Lowest subband of a wire with a stepped section with 150 meV barriers

In this cross-section the outer rectangles reach to infinity. The inner columns are 4, 5 and 6 nm wide, and the inner rows, from the top, 3, 4 and 5 nm high.

  1    2    3    4    5
  6    7    8   [9]  10
 11  [12] [13] [14]  15
 16  [17]  18  [19]  20
 21   22   23   24   25

Brackets mark the well material, with V = 0 and effective mass m = 0.067. Elsewhere V = 150 meV and m = 0.084. Bound the lowest level E of −∇·c∇ + V in the plane, where c = (38.1/m) meV·nm². Then bound the probabilities of some well-occupied rectangles.

Bounds, including those on probabilities, are rounded outwards (lower ones down, upper ones up). Gaps and the probabilities' ranges come from the printed bounds.

In meV and nm, c = 568.7 in the well and 453.6 outside. Motion along any one column or row costs at least that line's one-dimensional lowest level ε.

line | well widths | ε ≥
column 1, 6, 11, 16, 21 | no well | 150
column 2, 7, 12, 17, 22 | 9 nm | 31
column 3, 8, 13, 18, 23 | 4 nm | 75.2
column 4, 9, 14, 19, 24 | 12 nm | 20.8
column 5, 10, 15, 20, 25 | no well | 150
row 1, 2, 3, 4, 5 | no well | 150
row 6, 7, 8, 9, 10 | 6 nm | 50.7
row 11, 12, 13, 14, 15 | 15 nm | 14.9
row 16, 17, 18, 19, 20 | 4 nm and 6 nm | 50.2
row 21, 22, 23, 24, 25 | no well | 150

With ε as the potential along the other axis, and the smaller c throughout, the adiabatic bound is E ≥ 54.3 by columns and 49.5 by rows. Hard walls around a 6×12 nm rectangle give E ≤ 568.7×5π²/144 ≤ 194.9, too high to show binding.

Hersch's method gives each shared border its own number p, and adds p∫ψ² over that border to the energy on one side and −p∫ψ² on the other, which changes nothing in total. Each rectangle then separates into intervals with these Robin coefficients at their ends (c∂ψ/∂n + pψ = 0), and E is at least the lowest rectangle's level. The table gives each interval's two coefficients and its ground state, with rounded constants and coordinates measured within the rectangle, and adds up the exact levels, each rounded down.

rectangle | x ends: ground state | y ends: ground state | level ≥
1 | (open, −111): exp(0.245x) | (−171, open): exp(−0.377y) | 150 − 27.2 − 64.5 = 58.3
2 | (111, −91): sinh(0.190x + 1.0) | (−184, open): exp(−0.406y) | 150 − 16.4 − 74.7 = 58.9
3 | (91, −100): cosh(0.223x + 1.5) | (−177, open): exp(−0.390y) | 150 − 22.6 − 69.1 = 58.3
4 | (100, 142): cos(0.262x − 0.70) | (−236, open): exp(−0.520y) | 150 + 31.1 − 122.8 = 58.3
5 | (−142, open): exp(−0.313x) | (−146, open): exp(−0.322y) | 150 − 44.5 − 47.0 = 58.5
6 | (open, −169): exp(0.373x) | (−124, 171): sinh(0.250(3−y) + 0.80) | 150 − 63.0 − 28.3 = 58.7
7 | (169, −59): sin(0.0958x + 0.25) | (−206, 184): cosh(0.458(3−y) + 1.4) | 150 + 4.1 − 95.1 = 59.0
8 | (59, −106): cosh(0.246x + 0.59) | (−171, 177): sinh(0.375(3−y) + 2.0) | 150 − 27.6 − 64.0 = 58.4
9 | (106, 220): cos(0.264x − 0.61) | (−73, 236): sin(0.181(3−y) + 0.41) | 39.7 + 18.5 = 58.2
10 | (−220, open): exp(−0.485x) | (−46, 146): sin(0.183(3−y) + 0.52) | 150 − 106.8 + 15.1 = 58.3
11 | (open, −229): exp(0.505x) | (6, 124): cos(0.231y − 0.057) | 150 − 115.7 + 24.2 = 58.5
12 | (229, −75): sin(0.103x + 0.25) | (62, 206): cos(0.304y − 0.34) | 6.0 + 52.6 = 58.6
13 | (75, −62): sinh(0.0972x + 0.94) | (132, 171): cos(0.335y − 0.61) | −5.4 + 63.6 = 58.2
14 | (62, 219): sin(0.240(6−x) + 0.56) | (38, 73): cos(0.212y − 0.31) | 32.7 + 25.6 = 58.3
15 | (−219, open): exp(−0.483x) | (15, 46): cos(0.177y − 0.19) | 150 − 105.8 + 14.1 = 58.3
16 | (open, −222): exp(0.489x) | (160, −6): sin(0.198y + 0.51) | 150 − 108.7 + 17.8 = 59.1
17 | (222, 54): cos(0.303x − 0.91) | (237, −62): sin(0.103y + 0.24) | 52.3 + 6.0 = 58.3
18 | (−54, −136): cosh(0.343x − 0.36) | (148, −132): sinh(0.289y + 1.4) | 150 − 53.4 − 38.0 = 58.6
19 | (136, 219): cos(0.277x − 0.71) | (237, −38): sin(0.162y + 0.37) | 43.5 + 14.8 = 58.3
20 | (−219, open): exp(−0.483x) | (151, −15): sin(0.179y + 0.49) | 150 − 105.8 + 14.5 = 58.7
21 | (open, −126): exp(0.278x) | (open, −160): exp(0.353y) | 150 − 35.1 − 56.5 = 58.4
22 | (126, 33): cos(0.267x − 0.80) | (open, −237): exp(0.523y) | 150 + 32.4 − 123.9 = 58.5
23 | (−33, −121): cosh(0.309x − 0.24) | (open, −148): exp(0.326y) | 150 − 43.4 − 48.3 = 58.3
24 | (121, 136): cos(0.270x − 0.78) | (open, −237): exp(0.523y) | 150 + 32.9 − 123.9 = 59.0
25 | (−136, open): exp(−0.300x) | (open, −151): exp(0.333y) | 150 − 40.8 − 50.3 = 58.9

Hence E ≥ 58.2, set by rectangles 9 and 13. Subdividing tightens this. Each row below uses the optimal p on its grid for the lower bound, and Rayleigh–Ritz with piecewise biquadratic functions for the upper one. Those end in exponential tails.

parts per inner side | per open side | numbers p | lower | upper | gap/upper | time
1 | 1 | 40 | 58.42 | 59.21 | 1.3% | 8 ms
2 | 2 | 180 | 58.72 | 59.01 | 0.49% | 20 ms
4 | 4 | 760 | 58.890 | 58.968 | 0.13% | 80 ms
8 | 8 | 3120 | 58.941 | 58.961 | 0.034% | 0.5 s
16 | 17 | 13284 | 58.9547 | 58.9596 | 0.0083% | 1.9 s

Against 58.9596, the adiabatic 54.3 is 7.9% too low, Hersch's 58.2 is 1.3% too low, and the hard-wall value is 3.31 times as high.

Add a potential ±v where the ground state has probability P. As a trial state it gives E(±v) ≤ E ± vP, so with E ≤ 58.9596, Hersch's lower bounds on E(+v) and E(−v) confine P.

place | v | E(+v) ≥ | E(−v) ≥ | proved range of P | best trial state
14 | 2 | 59.5500 | 58.3218 | 29.5% to 31.9% | 30.7%
19 | 2 | 59.3523 | 58.5171 | 19.6% to 22.2% | 20.9%
13 | 2 | 59.2379 | 58.6372 | 13.9% to 16.2% | 15.0%
9 | 5 | 59.4593 | 58.3925 | 9.9% to 11.4% | 10.7%
the barrier | 5 | 59.7850 | 58.0712 | 16.5% to 17.8% | 17.2%